Weighted clusters for a compass-type model on a bond-depleted diamond lattice, K = (−1, −1, −0.5)

Spins 1/2 with Pauli matrices σ = (X, Y, Z) sit on an infinite diamond lattice with 1/4 of its bonds removed. Its 3D cell has eight sites (A1, A2, B1, B2, C1, C2, D1, D2), and B2(1,0,0) is B2 shifted by (1,0,0) cells. Each cell's twelve bonds form three symmetry classes:
class 1, K₁ = −1: x-bonds A1–B1, A1–B2; y-bonds A2–B1, A2–B2(1,0,0) (making chains)
class 2, K₂ = −1: x-bonds B1–C1(0,1,−1), B2–C2; y-bonds B1–C2(0,0,−1), B2–C1 (making chains)
class 3, K₃ = −0.5: x-bonds A2–D1(1,−1,0), A2–D2; y-bonds A1–D1, A1–D2(0,1,0) (making chains)
H = Σ K σᵞᵢσᵞⱼ counts each bond once. Here γ is the bond's own axis. Bound the ground-state energy per site, e.

Bounds are rounded outwards (lower ones down, upper ones up). Gaps and percentages come from the printed numbers.

Let k₁, k₂, k₃ be the means of ⟨σᵞσᵞ⟩ over each class. Then e = −0.5 k₁ − 0.5 k₂ − 0.25 k₃. A symmetry that permutes the bonds' axes permutes X, Y and Z with them, by a rotation that includes time reversal if the permutation is odd. A site's half of its bonds splits by axis into anticommuting sums, with norms (1, 0.5) at A1, (1, 1) at B1, (0.5, 0.5) at C1 and (0.25, 0.25) at D1. Their squares add, so e ≥ −(1/4)√(1² + 0.5²) − (1/4)√(1² + 1²) − (1/4)√(0.5² + 0.5²) − (1/4)√(0.25² + 0.25²) ≥ −0.8983.

Any state bounds e from above. These repeat a unit along the given cell vectors, perhaps with commuting or disjoint gates on top, so that interval arithmetic can evaluate them on the infinite lattice.
optimized unit | repeated by | e ≤
eight unentangled spins | (1,0,0) (0,1,0) (0,0,1) | −0.6452
eight spins with 12 commuting gates exp(−iθSᶻSᶻ), one a bond, in local axes | (1,0,0) (0,1,0) (0,0,1) | −0.7193
one 16-site cluster | (1,0,1) (1,−1,0) (0,1,−1) | −0.7038
one 16-site cluster joined by three 4-site and one 3-site gate | (1,1,−1) (1,0,1) (0,1,0) | −0.7301

For Anderson's cluster bound, spread one cell's total couplings, −4 for k₁, −4 for k₂ and −2 for k₃, over the matching terms in a cluster, to make an operator W. Averaged over its symmetry copies, ⟨W⟩ = 8e in the ground state, so e ≥ λ/8 for its lowest eigenvalue λ. The weights can be tuned, and other terms added with weights that cancel over equivalent places, since neither changes that average. These are four of 34 clusters tried with tuned weights, each the best trade-off of bound and simplicity in its size range, except IV, picked as a weaker contrast:
I, a class-1 bond with four of its six neighbours: A1, B1, A2, C1(0,1,−1), C2(0,0,−1), D1
II, B1 with its four neighbours and two further sites: B1, A1, A2, C2(0,0,−1), C1(0,1,−1), D1, D1(1,−1,0)
III, B1 with its four neighbours and six further sites: B1, A1, A2, C2(0,0,−1), C1(0,1,−1), B2(0,0,−1), B2(0,1,−1), B2, B2(1,0,0), D1, D1(1,−1,0)
IV, D1 with its two neighbours and eight further sites: D1, A1, A2(−1,1,0), B1, B1(−1,1,0), B2, B2(0,1,0), D2(0,1,0), D2(−1,1,0), C1(0,1,−1), C2(−1,1,−1)

The table has certified lower bounds on e, with the number of free weights in brackets. The gap is from a row's best bound to the best trial state's energy, relative to that energy's magnitude, 0.7301.
cluster | sites | bonds by class | equal weights | tuned weights | added pair terms | added four-site terms | gap | seconds
I | 6 | 2+2+1 | −0.8624 | −0.8342 (2) | −0.8086 (14) | −0.8084 (64) | 11% | 0.3
II | 7 | 2+2+2 | −0.8084 | none free | none free | none free | 11% | <0.1
III | 11 | 4+4+2 | −0.8272 | −0.7855 (2) | −0.7855 (7) | not run | 7.6% | 2
IV | 11 | 4+2+4 | −1.0497 | −1.0497 (2) | −1.0497 (12) | not run | 44% | 2
On III, tuned weights close 43% of the gap from −0.8272 and added pair terms none. The 7 sites of II beat the 11 of IV by 0.2413.

Number the sites of III from 1 to 11. Each row's terms share its weight evenly.
for | terms | equal weight | mean in a ground state of that W | tuned weight
k₁ | 1–2, 1–3 | −2 | 0.609 | −3.4
k₁ | 2–8, 3–9 | −2 | 0.812 | −0.6
k₂ | 1–4, 1–5 | −2 | 0.500 | −3
k₂ | 4–6, 5–7 | −2 | 0.833 | −1
k₃ | 2–10, 3–11 | −2 | 0.554 | −2
Equal weights let k₂ be 0.500 on 1–4 but 0.833 on the equivalent 4–6. Tuning gives these two terms the weights −1.5 and −0.50, and both means become 0.628 in a mixture of the tuned W's lowest states. With these rounded weights, interval Cholesky factorization proves W ≥ −6.2843, so e ≥ −0.7856. The table's −0.7855 comes from a separate certificate, with the weights tuned to seven decimals.

The best lower bound is the table's entry for III with tuned weights, whose certificate isn't printed. So −0.7855 ≤ e ≤ −0.7301, which is 0.0849 to 0.1403 below the unentangled state's −0.6452. Diagonalizing 16 sites with periods (1,0,1) (1,−1,0) (0,1,−1) gives an uncertified −0.7394.
uncertified mean | optimum of cluster III | best trial state | difference × coefficient in e
k₁ | 0.6067 | 0.6028 | 0.0020
k₂ | 0.6280 | 0.5920 | 0.0180
k₃ | 0.6727 | 0.5309 | 0.0355
The last column adds up to 0.0555, which differs from cluster III's gap of 0.0554 owing to rounding.

Retuning cluster III, without added terms, at other values of K₃ gives these bounds, beside its uncertified means:
K₃ | e ≥ | k₁ | k₂ | k₃
−1.1 | −1.0154 | 0.47 | 0.64 | 0.84
−0.9 | −0.9337 | 0.51 | 0.64 | 0.80
−0.7 | −0.8565 | 0.56 | 0.63 | 0.74
−0.3 | −0.7229 | 0.65 | 0.62 | 0.57
−0.1 | −0.6721 | 0.68 | 0.62 | 0.43
0.3 | −0.7229 | 0.65 | 0.62 | −0.57
Used as a trial state at another K₃, the original ground state has energy e + (0.5 k₃)(K₃ + 0.5), which can't be below that row's bound. Since e ≤ −0.7301, K₃ = −0.1 gives k₃ ≥ (−0.6721 + 0.7301)/0.2 ≥ 0.290 and K₃ = −1.1 gives k₃ ≤ (−1.0154 + 0.7301)/(−0.3) ≤ 0.951.